Mean-field theory and entanglement in the transverse-field Ising model on a strip of three triangles

Each site has a spin ½ with Pauli matrices X, Y, Z, and a string is a product of these. Is the lowest energy of a product of single-site states also a lower bound on the lowest eigenvalue E₀?
  (a) H = Z₁Z₂ − Z₁Z₃ + Z₂Z₃ + Z₂Z₄ + Z₃Z₄ − Z₃Z₅ + Z₄Z₅ − 4X₁ − 2X₂ − 4X₃ − 2X₄ − 4X₅
  (b) H = Z₁Z₂ + Z₁Z₃ + Z₂Z₃ + Z₂Z₄ + Z₃Z₄ + Z₃Z₅ + Z₄Z₅ − 2X₁ − 2X₂ − 2X₃ − 2X₄ − 2X₅

Bounds are rounded outwards (lower ones down, upper ones up). Percentages come from the rounded numbers as printed.

(a) Such a product, with Bloch vectors (xᵢ, yᵢ, zᵢ), has the energy E = z₁z₂ − z₁z₃ + z₂z₃ + z₂z₄ + z₃z₄ − z₃z₅ + z₄z₅ − 4x₁ − 2x₂ − 4x₃ − 2x₄ − 4x₅. Each vector has length at most 1, so with one Lagrange multiplier for each site,
  L = 4(x₁² + z₁²) + 2(x₂² + z₂²) + 4(x₃² + z₃²) + 2(x₄² + z₄²) + 4(x₅² + z₅²) ≤ 16,
and completing the squares gives
  2E + L + 16 = 4(x₁ − 1)² + 2(x₂ − 1)² + 4(x₃ − 1)² + 2(x₄ − 1)² + 4(x₅ − 1)² + (1/4)(4z₁ + z₂ − z₃)² + (1/4)(−z₃ + z₄ + 4z₅)² + (1/28)(7z₂ + 5z₃ + 4z₄)² + (3/308)(5z₃ + 11z₄)² + (26/11)z₃².
So every product of single-site states, and every mixture of them, has E ≥ −(16 + 16)/2 = −16.

Now allow entanglement, and take these blocks side by side (unnormalized, with Z = 1 on ↑):
  4|↑↑⟩ + 5|↑↓⟩ + 5|↓↑⟩ + 4|↓↓⟩ on sites 1 and 2, with ⟨X₁⟩ = ⟨X₂⟩ = 40/41, ⟨Z₁⟩ = ⟨Z₂⟩ = 0, ⟨Z₁Z₂⟩ = −9/41
  3|↑↑↑⟩ + 3|↑↑↓⟩ + 4|↑↓↑⟩ + 3|↑↓↓⟩ + 3|↓↑↑⟩ + 4|↓↑↓⟩ + 3|↓↓↑⟩ + 3|↓↓↓⟩ on sites 3, 4 and 5, with ⟨X₃⟩ = ⟨X₄⟩ = ⟨X₅⟩ = 42/43, ⟨Z₃⟩ = ⟨Z₄⟩ = 0, ⟨Z₃Z₄⟩ = ⟨Z₄Z₅⟩ = −7/43, ⟨Z₃Z₅⟩ = 7/43
A term's mean is the product of its parts' means in the blocks. This gives ⟨H⟩ = −9/41 − 7/43 − 7/43 − 7/43 − 4·(40/41) − 2·(40/41) − 4·(42/43) − 2·(42/43) − 4·(42/43) ≤ −16.3289. That is 2.1% deeper than the bound on products. So mean-field theory gives no lower bound, and every ground state is entangled.

On any set of mutually anticommuting strings P, Σ⟨P⟩² ≤ 1, because the operator Σ⟨P⟩P has the mean Σ⟨P⟩² and squares to that same number. These inequalities can be added with weights. The weighted sets
  4 × {Z₁Z₂, X₁}
  3 × {Z₁Z₃, X₁}
  1 × {Z₁Z₃, X₃}
  2 × {Z₂Z₃, X₂}
  2 × {Z₂Z₃, X₃}
  2 × {Z₂Z₄, X₂}
  2 × {Z₂Z₄, X₄}
  4 × {Z₃Z₄, X₃}
  4 × {Z₃Z₅, X₅}
  1 × {Z₄Z₅, X₄}
  3 × {Z₄Z₅, X₅}
add up to 4⟨Z₁Z₂⟩² + 4⟨Z₁Z₃⟩² + 4⟨Z₂Z₃⟩² + 4⟨Z₂Z₄⟩² + 4⟨Z₃Z₄⟩² + 4⟨Z₃Z₅⟩² + 4⟨Z₄Z₅⟩² + 7⟨X₁⟩² + 4⟨X₂⟩² + 7⟨X₃⟩² + 3⟨X₄⟩² + 7⟨X₅⟩² ≤ 28. By Cauchy–Schwarz, with each squared coupling divided by its coefficient in that sum,
  ⟨H⟩² ≤ 28·(1/4 + 1/4 + 1/4 + 1/4 + 1/4 + 1/4 + 1/4 + 16/7 + 4/4 + 16/7 + 4/3 + 16/7) = 919/3,
so all states have ⟨H⟩ ≥ −17.5024.

Hence −17.5024 ≤ E₀ ≤ −16.3289, a gap of 7.2% of the trial energy's depth below the spectrum's mean (at 0). Numerically (uncertified) E₀ ≈ −16.5833, so the lower bound has 78% of the slack.

(b) Here E = z₁z₂ + z₁z₃ + z₂z₃ + z₂z₄ + z₃z₄ + z₃z₅ + z₄z₅ − 2x₁ − 2x₂ − 2x₃ − 2x₄ − 2x₅. With
  L = 2(x₁² + z₁²) + 2(x₂² + z₂²) + 2(x₃² + z₃²) + 2(x₄² + z₄²) + 2(x₅² + z₅²) ≤ 10,
we have
  2E + L + 10 = 2(x₁ − 1)² + 2(x₂ − 1)² + 2(x₃ − 1)² + 2(x₄ − 1)² + 2(x₅ − 1)² + (1/2)(2z₁ + z₂ + z₃)² + (1/2)(z₃ + z₄ + 2z₅)² + (1/4)(z₂ + 2z₃ + z₄)² + (1/20)(5z₂ + 3z₄)² + (4/5)z₄².
So every product of single-site states has E ≥ −(10 + 10)/2 = −10.

Now allow entanglement, and start from the state with X₁ = X₂ = X₃ = X₄ = X₅ = 1. With c = cos θ and s = sin θ, U = exp(iθG/2) has U†PU = cP + i·sPG if P anticommutes with G. Apply U in turn for
  G = Y₂Z₄, c₁ = 24/25, s₁ = −7/25
  G = Z₄Y₅, c₂ = 24/25, s₂ = −7/25
  G = Y₁Z₂, c₃ = 24/25, s₃ = −7/25
  G = Z₃Y₅, c₄ = 24/25, s₄ = −7/25
Only products of the fixed strings have nonzero means in the starting state, so ⟨Z₁Z₂⟩ = s₃ = −7/25, ⟨Z₁Z₃⟩ = ⟨Z₂Z₃⟩ = ⟨Z₃Z₄⟩ = 0, ⟨Z₂Z₄⟩ = s₁ = −7/25, ⟨Z₃Z₅⟩ = c₂s₄ = −168/625, ⟨Z₄Z₅⟩ = s₂c₄ = −168/625, ⟨X₁⟩ = c₃ = 24/25, ⟨X₂⟩ = c₁c₃ = 576/625, ⟨X₃⟩ = c₄ = 24/25, ⟨X₄⟩ = c₁c₂ = 576/625, ⟨X₅⟩ = c₂c₄ = 576/625. This gives ⟨H⟩ = −7/25 − 7/25 − 168/625 − 168/625 − 2·(24/25) − 2·(576/625) − 2·(24/25) − 2·(576/625) − 2·(576/625) = −10.4672. That is 4.7% deeper than the bound on products, so the ground state is entangled.

The weighted sets
  5 × {Z₁Z₂, X₁}
  2 × {Z₁Z₃, X₁}
  3 × {Z₁Z₃, X₃}
  5 × {Z₂Z₃, X₂}
  2 × {Z₂Z₄, X₂}
  3 × {Z₂Z₄, X₄}
  4 × {Z₃Z₄, X₃}
  1 × {Z₃Z₄, X₄}
  5 × {Z₃Z₅, X₅}
  3 × {Z₄Z₅, X₄}
  2 × {Z₄Z₅, X₅}
add up to 5⟨Z₁Z₂⟩² + 5⟨Z₁Z₃⟩² + 5⟨Z₂Z₃⟩² + 5⟨Z₂Z₄⟩² + 5⟨Z₃Z₄⟩² + 5⟨Z₃Z₅⟩² + 5⟨Z₄Z₅⟩² + 7⟨X₁⟩² + 7⟨X₂⟩² + 7⟨X₃⟩² + 7⟨X₄⟩² + 7⟨X₅⟩² ≤ 35. By Cauchy–Schwarz,
  ⟨H⟩² ≤ 35·(1/5 + 1/5 + 1/5 + 1/5 + 1/5 + 1/5 + 1/5 + 4/7 + 4/7 + 4/7 + 4/7 + 4/7) = 149,
so all states have ⟨H⟩ ≥ −√149 ≥ −12.2066.

Hence −12.2066 ≤ E₀ ≤ −10.4672, a gap of 17% of the trial energy's depth below the spectrum's mean (at 0). Numerically E₀ ≈ −10.6792, so the lower bound has 88% of the slack.